Moment hierarchy for the spin-1/2 Heisenberg model on a six-coordinated trigonal net, J = (1, 1)

Spins 1/2 sit on an infinite six-coordinated trigonal net. Its 3D cell has six sites (A1 to A6), and A2(−1,0,0) is A2 shifted by (−1,0,0) cells. Each cell's 18 bonds form two symmetry classes:
class 1, J₁ = 1: A1–A2, A1–A2(−1,0,0), A1–A5, A1–A5(−1,0,0), A2–A3, A2–A3(1,0,0), A3–A6(0,0,1), A3–A6(1,0,1), A4–A5(0,0,−1), A4–A5(−1,0,−1), A4–A6, A4–A6(1,0,0) (making one-dimensional strands)
class 2, J₂ = 1: A1–A6, A1–A6(0,1,0), A2–A4, A2–A4(1,−1,1), A3–A5(0,−1,0), A3–A5(0,−1,1) (making chains)
H = Σ J Sᵢ·Sⱼ counts each bond once, with ħ = 1. Bound the ground-state energy per site, e.

Bounds and proved ranges are rounded outwards (lower ends down, upper ends up), and a tiny safety margin can shift even round values. Gaps and percentages come from the printed numbers.

Let c₁, c₂ be the means of ⟨S·S⟩ over each class. Then e = 2c₁ + c₂. Squares give a first bound. Their four-spin terms cancel by S×S = iS, and an unbonded pair is given its extreme S·S.
Let S be A1's spin, and L₁ the sum over A2, A2(−1,0,0), A5, A5(−1,0,0) and L₂ the sum over A6, A6(0,1,0). For U = −4S − 0.5 L₁ − 0.5 L₂ + iS×(L₁ + L₂) and V = 2 + S·(L₁ + L₂),
  0 ≤ U†·U + V² = 16 + 14S·L₁ + 14S·L₂ + L₁² + 2L₁·L₂ + L₂².
On average S·L₁ = 4c₁, S·L₂ = 2c₂, L₁² ≤ 6, L₁·L₂ ≤ 2 and L₂² ≤ 2, so 56c₁ + 28c₂ ≥ −28.
Multiplying by 1/28 gives e ≥ −1.0000.

Any state bounds e from above. These repeat a unit along the given cell vectors, perhaps with commuting or disjoint gates on top, so that interval arithmetic can evaluate them on the infinite lattice.
optimized unit | repeated by | e ≤
six unentangled spins | (1,0,0) (0,1,0) (0,0,1) | −0.75 + 10⁻⁶
six spins with 18 commuting gates exp(−iθSᶻSᶻ), one a bond, in local axes | (1,0,0) (0,1,0) (0,0,1) | −0.8848
one 16-site and one 8-site cluster | (2,−1,1) (1,1,0) (1,0,−1) | −0.8243
one 12-site cluster joined by three 4-site gates | (1,0,1) (1,−1,0) (0,1,−1) | −0.8649

The matrix ⟨P†Q⟩ over any list of operators is positive semidefinite in every state. A ground state averaged over symmetries keeps its energy, so entries can be equated under translations and 12 point operations, and many vanish or coincide by spin symmetries and time reversal. Optimizing over the remaining entries, or moments, is a semidefinite program, whose dual certificate is verified in interval arithmetic. The list is centred on A1, with 1 included, and reach is the sum of an operator's sites' distances from the centre, in bonds. For example, with A1, A2, A6 as sites 0 to 2, the matrix's real part, summed over components, includes
P \ Q | S₀ | S₁ | S₂ | iS₀×S₁ | iS₀×S₂
S₀ | 3/4 | c₁ | c₂ | −c₁ | −c₂
S₁ | c₁ | 3/4 | ⟨S₁·S₂⟩ | c₁ | 0
S₂ | c₂ | ⟨S₁·S₂⟩ | 3/4 | 0 | c₂
iS₀×S₁ | −c₁ | c₁ | 0 | 3/8 − (1/2)c₁ | (1/2)⟨S₁·S₂⟩
iS₀×S₂ | −c₂ | 0 | c₂ | (1/2)⟨S₁·S₂⟩ | 3/8 − (1/2)c₂

rung | operators added (how many) | moments | e ≥ | relative gap to −0.8848 | uncertified c₁, c₂ | seconds
1 | Sᵢ to reach 1 (7) | 11 | −2.2501 | 154% | −0.7500, −0.7500 | <0.1
2 | Sᵢ to reach 2 (29) | 64 | −2.2501 | 154% | −0.7500, −0.7500 | <0.1
3 | Sᵢ·Sⱼ on bonds to reach 3 (36) | 227 | −1.4301 | 62% | −0.4767, −0.4767 | <0.1
4 | Sᵢ×Sⱼ on bonds to reach 1 (6) | 227 | −1.0034 | 13% | −0.3344, −0.3345 | 0.1
5 | rank-2 SᵢSⱼ on bonds to reach 1 (6) | 227 | −1.0034 | 13% | −0.3344, −0.3344 | <0.1
6 | products of spins two steps apart to reach 2 (111) | 1013 | −0.9555 | 8.0% | −0.3191, −0.3173 | 1
7 | three-spin products to reach 2 (60) | 1013 | −0.9555 | 8.0% | −0.3191, −0.3173 | 2
8 | Sᵢ to reach 3 (85); Sᵢ×Sⱼ on bonds to reach 3 (36); rank-2 SᵢSⱼ on bonds to reach 3 (36); three-spin products to reach 3 (180) | 4053 | −0.9271 | 4.8% | −0.3099, −0.3073 | 22
Rank 2 is the symmetric traceless part of the tensor product, and pairs two steps apart get all three products. Three-spin products live on connected triples, as Sᵢ(Sⱼ·Sₖ) and Sᵢ·(Sⱼ×Sₖ). The levels of a six-arm star require 4c₁ + 2c₂ ≥ −2, but rungs 1, 2, 3, 4 and 5 have −4.5000, −4.5000, −2.8602, −2.0066 and −2.0064. Rung 6 has −1.9110.

Starting from rung 7's −0.9555, each group of operators is either dropped or extended by one shell, and the extensions' gains were used to choose rung 8:
operators | e ≥ if dropped | next reach (how many) | moments | e ≥ if extended
Sᵢ | −0.9555 | 3 (85) | 2155 | −0.9344
Sᵢ·Sⱼ on bonds | −0.9555 | 5 (138) | 2664 | −0.9546
Sᵢ×Sⱼ on bonds | −0.9555 | 3 (36) | 1891 | −0.9359
rank-2 SᵢSⱼ on bonds | −0.9555 | 3 (36) | 1891 | −0.9555
products of spins two steps apart | −1.0001 | not run | – | –
three-spin products | −0.9555 | 3 (180) | 1891 | −0.9361
Dropping products of spins two steps apart costs most, 0.0446 or 63% of that rung's gap. Of the extensions that were run, that of Sᵢ gains most, 0.0211 or 30% of that rung's gap. Adding Sᵢ·Sⱼ on bonds gained 0.82 at first, but none of that is lost by dropping them now.

Rung 8 raises the −1.0000 worked out above to −0.9271, with a separate certificate that isn't printed. So −0.9271 ≤ e ≤ −0.8848, which is 0.1348 to 0.1771 below the unentangled state's −0.75. Quantum Monte Carlo on 768 sites at temperature 1/40 gives an uncertified −0.9002 ± 0.0002, 64% of the way from the lower bound to the upper. Minimizing and maximizing a mean under rung 7 and e ≤ −0.8848 bounds it too.
symmetry-averaged mean | rung 8, uncertified | best trial state | proved range
c₁ | −0.310 | −0.295 | −0.357 to −0.232
c₂ | −0.307 | −0.295 | −0.420 to −0.171
S·S on A1–A3 (2 steps) | 0.219 | not run | ≥ 0.055
S·S on A1–A4 (2 steps) | 0.219 | not run | ≥ 0.074
S·S on A1–A6(0,0,1) (3 steps) | −0.215 | not run | −0.420 to 0.128
S·S on A1–A5(0,−1,0) (3 steps) | −0.215 | not run | −0.372 to 0.054
S·S on A1–A1(0,0,1) (4 steps) | 0.219 | not run | not run

At other values of the spin S, rung 7 and a state with commuting gates, its repeating unit and angles chosen afresh for each row, give these bounds, beside the rung's uncertified means, all divided by S²:
S | e/S² ≥ | e/S² ≤ | relative gap | c₁ | c₂ | S·S on A1–A3
1 | −3.3838 | −3.2601 | 3.8% | −1.13 | −1.12 | 0.95
3/2 | −3.2457 | −3.1712 | 2.3% | −1.08 | −1.08 | 0.96
2 | −3.1798 | −3.1275 | 1.7% | −1.06 | −1.06 | 0.97
5/2 | −3.1414 | −3.1016 | 1.3% | −1.05 | −1.05 | 0.98
3 | −3.1165 | −3.0844 | 1.0% | −1.04 | −1.04 | 0.98